Choosing moments to bound the energy of a C₁₂H₁₀ hydrocarbon with one hexagon and one heptagon in the Pariser–Parr–Pople model

The molecule is C₁₂H₁₀, with the SMILES C=C1C=Cc2ccccc2C=C1. Its 12 carbons, numbered in that order, have one π orbital each, and the 13 bonds are 1–2–…–12, 2–12 and 5–10. The Hamiltonian is H = −t Σ hᵢⱼ + U Σ nᵢ↑nᵢ↓ + Σ Vᵢⱼ(nᵢ − 1)(nⱼ − 1), where hᵢⱼ = Σσ (c†ᵢσ cⱼσ + h.c.) hops along a bond. Here t = 2.4 eV and U = 11.26 eV. The geometry is idealized as flat, with bonds of 1.4 Å, regular rings and radial bonds from the rings. The last sum has each pair of atoms once. At r Å apart, Vᵢⱼ is Ohno's form U/√(1 + (Ur/14.4)²) rounded to 0.01 eV, which at the shortest distances gives 7.59 eV at 1.40 Å, 5.45 eV at 2.31 Å and 5.35 eV at 2.37 Å.

E₀ is the lowest energy of this finite lattice model with 12 π electrons. Which of 11 families of constraints raise a lower bound on it most cheaply?

Bounds are rounded outwards (lower ones down, upper ones up). Unless stated otherwise, gaps and percentages come from the printed numbers.

The Hückel levels are −5.544, −4.421, −3.394, −3.014, −1.925, −0.705, 1.322, 1.332, 2.795, 3.394, 4.768 and 5.393 eV, so 12 free electrons close a shell below a gap of 2.027 eV, at a total of −38.01 eV. With the interaction, the best determinant found, which breaks spin symmetry with |n↑ − n↓| up to 0.42, gives E₀ ≤ −25.4783 eV, and a Lanczos vector of spin 0 over 853,776 determinants gives E₀ ≤ −27.3720 eV. Their difference, 1.8937 eV, serves as the correlation energy.

A ground state makes the matrix ⟨A†B⟩ positive semidefinite for A, B in any list of operators, and has ⟨A†(Σnᵢ − 12)⟩ = 0, so the least ⟨H⟩ under these conditions is a lower bound. The first list has 1, cᵢσ, nᵢ, nᵢ↑nᵢ↓, cᵢ↑cᵢ↓, the spins Sᵢ and their adjoints. Averaging over spin rotations and the symmetry (3↔12, 4↔11, 5↔10, 6↔9, 7↔8) leaves 261 unknown moments, and the bound is −37.9350 eV. No state has the optimal moments found. They make atom 2 empty, single and double with probabilities p₀ = 0.000, p₁ = 1.000 and p₂ = 0.000, for which Cauchy–Schwarz limits √(⟨h₁₂⟩² + ⟨h₂₃⟩² + ⟨h₂,₁₂⟩²) to √(8p₁)(√p₀ + √p₂) = 0.00, yet they have √(1.591² + 0.846² + 0.846²) = 1.99.

At atom 2 the equations of motion are
  [c₂↑, H] = −2.4c₁↑ − 2.4c₃↑ − 2.4c₁₂↑ + 11.26n₂↓c₂↑ + φc₂↑,
  [n₂↓c₂↑, H] = 11.26n₂↓c₂↑ + φn₂↓c₂↑ − 2.4(n₂↓c₁↑ − S⁻₂c₁↓ + c†₁↓c₂↑c₂↓) − 2.4(n₂↓c₃↑ − S⁻₂c₃↓ + c†₃↓c₂↑c₂↓) − 2.4(n₂↓c₁₂↑ − S⁻₂c₁₂↓ + c†₁₂↓c₂↑c₂↓),
where φ = 7.59(n₁ − 1) + 7.59(n₃ − 1) + 7.59(n₁₂ − 1) + 5.09(n₄ − 1) + … is the potential of the other atoms.
They suggest some of these 11 candidates, each taken together with adjoints, spin-rotated images and i ↔ j:
- Hubbard operators: nᵢ↓cᵢ↑ on the 12 atoms
- bond hops: c†ᵢσ cⱼσ′ on the 13 bonds
- bond pairs: cᵢσ cⱼσ′ on the 13 bonds
- spin-dressed electrons: Sᶻᵢcⱼ↑ + S⁻ᵢcⱼ↓ on the 13 bonds
- charge-dressed electrons: nᵢcⱼ↑ on the 13 bonds
- electron triples: cᵢ↑cᵢ↓cⱼ↑ on the 13 bonds
- distant spin dressings: Sᶻᵢcₖ↑ + S⁻ᵢcₖ↓ on the 17 pairs i, k two bonds apart
- distant pair dressings: c†ₖ↓cᵢ↑cᵢ↓ on the 17 pairs i, k two bonds apart
- two-site density matrices: ρ ⪰ 0 on the 13 bonds
- three-site density matrices: ρ ⪰ 0 on the 17 connected triples
- stationarity conditions: ⟨[H, A†B]⟩ = 0, true of any eigenstate, for A and B of the form cᵢ↑ or nᵢ↓cᵢ↑

Each round tries every candidate left. The table gives the share of the remaining gap that it closes, and in brackets the moments that it adds. Of those that close at least 2% and a third of the round's largest share, the best per added moment is kept. A row ends when its family is kept. We stop after six rounds. Figures for sets whose bounds aren't printed use unrounded values.

candidate | round 1 | round 2 | round 3 | round 4 | round 5 | round 6
Hubbard operators | 53% (103)
bond hops | 77% (374) | 58% (360)
bond pairs | 27% (165) | 0% (151) | 3% (133) | 2% (133) | 6% (133)
spin-dressed electrons | 0% (305) | 5% (413) | 15% (387) | 28% (639)
charge-dressed electrons | 38% (305) | 51% (413) | 27% (387)
electron triples | 0% (203) | 1% (187) | 0.4% (178) | 0.1% (169) | 0% (169) | 0% (152)
distant spin dressings | 0% (460) | 5% (589) | 10% (551) | 17% (923) | 11% (1212) | 10% (1212)
distant pair dressings | 0.2% (435) | 4% (588) | 3% (588) | 3% (960) | 4% (1263) | 4% (1225)
two-site density matrices | 20% (22) | 1% (0) | 2% (0) | 0.1% (0) | 1% (0) | 0.1% (0)
three-site density matrices | 50% (634) | 27% (586) | 20% (508) | 11% (439) | 14% (362) | 11% (345)
stationarity conditions | 0% (129) | 0% (129) | <0.1% (123) | <0.1% (123) | <0.1% (123) | <0.1% (123)

round | added | moments | largest block | seconds for the kept set | E₀ ≥ | gap/correlation energy
1 | Hubbard operators | 364 | 14 | 0.2 | −32.3828 | 265%
2 | bond hops | 724 | 28 | 1.1 | −29.4542 | 110%
3 | charge-dressed electrons | 1111 | 28 | 2.1 | −28.8820 | 80%
4 | spin-dressed electrons | 1750 | 42 | 7.6 | −28.4613 | 58%
5 | bond pairs | 1883 | 42 | 8.6 | −28.3995 | 54%
6 | three-site density matrices | 2228 | 42 | 13 | −28.2862 | 48%

The distant spin dressings work together with the Hubbard operators: they raise the bound by under 0.001 eV in round 1, but by 0.270 eV in round 2. Once the bond hops are in, the gain from charge-dressed electrons falls from 2.535 eV to 0.5722 eV. Leaving one family out of the final set multiplies its gap by 1.20 (Hubbard operators), 2.1 (bond hops), 1.32 (charge-dressed electrons), 1.47 (spin-dressed electrons), 1.02 (bond pairs) and 1.12 (three-site density matrices).

Here are some uncertified moments of the optima found, beside the symmetry-averaged trial state's. Some spin correlations are left out.

moment | round 1 | round 2 | round 6 | trial state
⟨n₁⟩ | 1.022 | 1.012 | 1.021 | 1.035
⟨n₂⟩ | 1.010 | 1.010 | 1.008 | 1.014
⟨n₃⟩ | 0.983 | 0.986 | 0.986 | 0.975
⟨n₄⟩ | 1.001 | 1.005 | 1.001 | 1.007
⟨n₅⟩ | 0.991 | 0.994 | 0.995 | 0.993
⟨n₁↑n₁↓⟩ | 0.112 | 0.121 | 0.138 | 0.164
⟨n₂↑n₂↓⟩ | 0.221 | 0.202 | 0.204 | 0.205
⟨n₃↑n₃↓⟩ | 0.174 | 0.163 | 0.170 | 0.171
⟨n₄↑n₄↓⟩ | 0.170 | 0.173 | 0.179 | 0.185
⟨n₅↑n₅↓⟩ | 0.215 | 0.196 | 0.203 | 0.209
⟨h₁₂⟩ | 1.349 | 1.404 | 1.403 | 1.552
⟨h₂₃⟩ | 0.946 | 0.923 | 0.869 | 0.744
⟨h₃₄⟩ | 1.472 | 1.448 | 1.490 | 1.606
⟨h₄₅⟩ | 0.945 | 0.962 | 0.885 | 0.733
⟨h₅₆⟩ | 1.188 | 1.164 | 1.163 | 1.193
⟨S₁·S₂⟩ | – | – | −0.317 | −0.366
⟨S₂·S₃⟩ | – | – | −0.123 | −0.083
⟨S₃·S₄⟩ | – | – | −0.349 | −0.374
⟨S₄·S₅⟩ | – | – | −0.132 | −0.075

The mean occupations per one-electron orbital, each rounded on its own, are:

level | round 1 | round 2 | round 6 | trial state
−5.544 | 1.998 | 1.990 | 1.982 | 1.982
−4.421 | 1.994 | 1.986 | 1.973 | 1.967
−3.394 | 1.990 | 1.980 | 1.964 | 1.949
−3.014 | 1.988 | 1.974 | 1.956 | 1.942
−1.925 | 1.966 | 1.935 | 1.918 | 1.918
−0.705 | 1.669 | 1.690 | 1.692 | 1.816
1.322 | 0.219 | 0.196 | 0.197 | 0.163
1.332 | 0.130 | 0.181 | 0.190 | 0.094
2.795 | 0.024 | 0.035 | 0.056 | 0.074
3.394 | 0.013 | 0.019 | 0.035 | 0.043
4.768 | 0.006 | 0.007 | 0.023 | 0.033
5.393 | 0.003 | 0.007 | 0.014 | 0.018

With the multipliers checked in interval arithmetic, the families kept give −28.2862 ≤ E₀ ≤ −27.3720 eV. For the plain Hubbard model on the same graph, in units of t, here is the bracket with the first list and Hubbard operators, and the share of it that one more family closes.

model | Hubbard, U = 1t | Hubbard, U = 2t | Hubbard, U = 4t
E₀ ≤ | −13.048 | −10.707 | −7.326
E₀ ≥ | −13.220 | −11.253 | −8.511
bond hops | 0% | 0% | 0.1%
bond pairs | 0% | 0% | 0%
spin-dressed electrons | 52% | 54% | 52%
charge-dressed electrons | 20% | 18% | 18%
electron triples | 0% | 0% | 0%
distant spin dressings | 35% | 32% | 25%
distant pair dressings | 9% | 5% | 2%
two-site density matrices | 0% | 0% | 0%
three-site density matrices | 7% | 11% | 18%
stationarity conditions | <0.1% | 0% | 0%